Lowest level of a quantum-well structure with 350 meV barriers

In this cross-section the outer rectangles reach to infinity. The inner columns are 3, 5 and 5 nm wide, and the inner rows, from the top, 6, 4 and 6 nm high.

  1    2    3    4    5
 [6]  [7]  [8]   9   10
[11] [12] [13] [14]  15
 16  [17] [18] [19]  20
 21   22  [23]  24   25

Brackets mark the well material, with V = 0 and effective mass m = 0.067. Elsewhere V = 350 meV and m = 0.1. Bound the lowest level E of −∇·c∇ + V in the plane, where c = (38.1/m) meV·nm², and its binding energy below the continuum of the quantum wells. Where is the coarse lower bound's slack?

Bounds, including those on the binding energy, are rounded outwards (lower ones down, upper ones up). Gaps and binding energies come from the printed bounds.

In meV and nm, c = 568.7 in the well and 381.0 outside. Motion along any one column or row costs at least that line's one-dimensional lowest level ε.

line | well widths | ε ≥
column 1, 6, 11, 16, 21 | 10 nm | 32.6
column 2, 7, 12, 17, 22 | 16 nm | 15.3
column 3, 8, 13, 18, 23 | unbounded | 0
column 4, 9, 14, 19, 24 | 10 nm | 32.6
column 5, 10, 15, 20, 25 | no well | 350
row 1, 2, 3, 4, 5 | no well | 350
row 6, 7, 8, 9, 10 | unbounded | 0
row 11, 12, 13, 14, 15 | unbounded | 0
row 16, 17, 18, 19, 20 | 13 nm | 21.6
row 21, 22, 23, 24, 25 | 5 nm | 84.8

The outermost lines put the continuum's edge between 32.6185 and 32.6186. With ε as the potential along the other axis, and the smaller c throughout, the adiabatic bound is E ≥ 20.1 by columns and 15.6 by rows. Hard walls around a 10 nm strip give E ≤ 568.7×π²/100 ≤ 56.2, too high to show binding.

Hersch's method gives each shared border its own number p, and adds p∫ψ² over that border to the energy on one side and −p∫ψ² on the other, which changes nothing in total. Each rectangle then separates into intervals with these Robin coefficients at their ends (c∂ψ/∂n + pψ = 0), and E is at least the lowest rectangle's level. The table gives each interval's two coefficients and its ground state, with rounded constants and coordinates measured within the rectangle, and adds up the exact levels, each rounded down.

rectangle | x ends: ground state | y ends: ground state | level ≥
1 | (open, −10): exp(0.0262x) | (−345, open): exp(−0.906y) | 350 − 0.3 − 312.5 = 37.2
2 | (10, 25): cos(0.172x − 0.15) | (−355, open): exp(−0.932y) | 350 + 11.2 − 330.8 = 30.4
3 | (−25, 335): sin(0.206(5−x) + 0.23) | (−355, open): exp(−0.932y) | 350 + 16.2 − 330.8 = 35.4
4 | (−335, 320): cosh(0.879(5−x) + 1.9) | (−95, open): exp(−0.249y) | 350 − 294.6 − 23.7 = 31.7
5 | (−320, open): exp(−0.840x) | (−130, open): exp(−0.341y) | 350 − 268.8 − 44.4 = 36.8
6 | (open, −15): exp(0.0264x) | (25, 345): sin(0.232(6−y) + 0.37) | −0.4 + 30.6 = 30.2
7 | (15, 20): cos(0.142x − 0.18) | (−20, 355): sin(0.183(6−y) + 0.28) | 11.4 + 18.9 = 30.3
8 | (−20, 270): sin(0.200(5−x) + 0.40) | (−55, 355): sin(0.115(6−y) + 0.18) | 22.6 + 7.4 = 30.0
9 | (−270, 120): cosh(0.709(5−x) + 0.48) | (−220, 95): cosh(0.578(6−y) + 0.46) | 350 − 191.6 − 127.3 = 31.1
10 | (−120, open): exp(−0.315x) | (−325, 130): cosh(0.853(6−y) + 0.42) | 350 − 37.8 − 277.3 = 34.9
11 | (open, −35): exp(0.0615x) | (300, −25): sin(0.241y + 0.43) | −2.2 + 32.9 = 30.7
12 | (35, 5): cos(0.150x − 0.39) | (55, 20): cos(0.175y − 0.50) | 12.7 + 17.5 = 30.2
13 | (−5, 90): cos(0.150x + 0.058) | (20, 55): cos(0.175y − 0.20) | 12.8 + 17.5 = 30.3
14 | (−90, 365): sinh(0.0520(5−x) + 0.081) | (−10, 220): sin(0.237(4−y) + 0.55) | −1.6 + 31.8 = 30.2
15 | (−365, open): exp(−0.958x) | (−10, 325): sin(0.288(4−y) + 0.33) | 350 − 349.7 + 31.7 = 32.0
16 | (open, −170): exp(0.446x) | (50, −300): cosh(0.787y + 0.17) | 350 − 75.9 − 236.3 = 37.8
17 | (170, −40): cos(0.211x − 0.96) | (255, −55): sin(0.0942y + 0.21) | 25.4 + 5.0 = 30.4
18 | (40, 70): cos(0.188x − 0.36) | (145, −20): sin(0.138y + 0.49) | 20.0 + 10.7 = 30.7
19 | (−70, 360): sin(0.113(5−x) + 0.18) | (260, 10): sin(0.206y + 0.42) | 7.3 + 24.0 = 31.3
20 | (−360, open): exp(−0.945x) | (320, 10): sin(0.235y + 0.27) | 350 − 340.2 + 21.0 = 30.8
21 | (open, −345): exp(0.906x) | (open, −50): exp(0.131y) | 350 − 312.5 − 6.6 = 30.9
22 | (345, −240): sinh(0.624x + 0.85) | (open, −255): exp(0.669y) | 350 − 148.6 − 170.7 = 30.7
23 | (240, 230): cos(0.348x − 0.88) | (open, −145): exp(0.255y) | 68.9 − 37.0 = 31.9
24 | (−230, 135): cosh(0.604(5−x) + 0.67) | (open, −260): exp(0.682y) | 350 − 139.2 − 177.5 = 33.3
25 | (−135, open): exp(−0.354x) | (open, −320): exp(0.840y) | 350 − 47.9 − 268.8 = 33.3

Hence E ≥ 30.0, set by rectangle 8. Subdividing tightens this. Each row below uses the optimal p on its grid for the lower bound, and Rayleigh–Ritz with piecewise biquadratic functions for the upper one. Those end in exponential tails.

parts per inner side | per open side | numbers p | lower | upper | gap/binding | time
1 | 1 | 40 | 30.59 | 34.26 | 627% | 6 ms
2 | 2 | 180 | 31.71 | 32.29 | 99% | 20 ms
4 | 4 | 760 | 31.95 | 32.06 | 19% | 70 ms
8 | 8 | 3120 | 32.010 | 32.035 | 4.3% | 0.6 s
16 | 17 | 13284 | 32.0270 | 32.0328 | 0.99% | 5.9 s

It binds by 0.5857 to 0.5916 meV (the table divides by the first), where the adiabatic bound allows 12.6 and the certificate 2.7.

With undivided rectangles, the best p makes all 25 levels equal, and their Lagrange multipliers act as probabilities. On the best trial state the 25 inequalities have a total slack of 32.0328 − 30.59 ≈ 1.4. The shares, uncertified, are:

rectangle | multiplier | trial probability | slack
6 | 31.0% | 37.0% | 2.4%
11 | 17.9% | 21.0% | 12.4%
13 | 9.8% | 8.2% | 5.4%
18 | 9.8% | 7.1% | 3.2%
7 | 5.9% | 5.9% | 2.2%
12 | 7.0% | 5.8% | 7.0%
8 | 5.7% | 5.3% | 3.2%
17 | 4.0% | 2.6% | 7.8%
19 | 3.5% | 2.5% | 0.4%
14 | 2.4% | 1.9% | 2.1%
16 | 0.8% | 0.9% | 43.2%
23 | 1.1% | 0.6% | 0.9%
1 | 0.5% | 0.6% | <0.1%
9 | 0.2% | 0.2% | 6.0%
24 | 0.1% | 0.1% | 1.9%
22 | 0.1% | 0.1% | 1.4%
the other nine together | 0.2% | 0.2% | 0.5%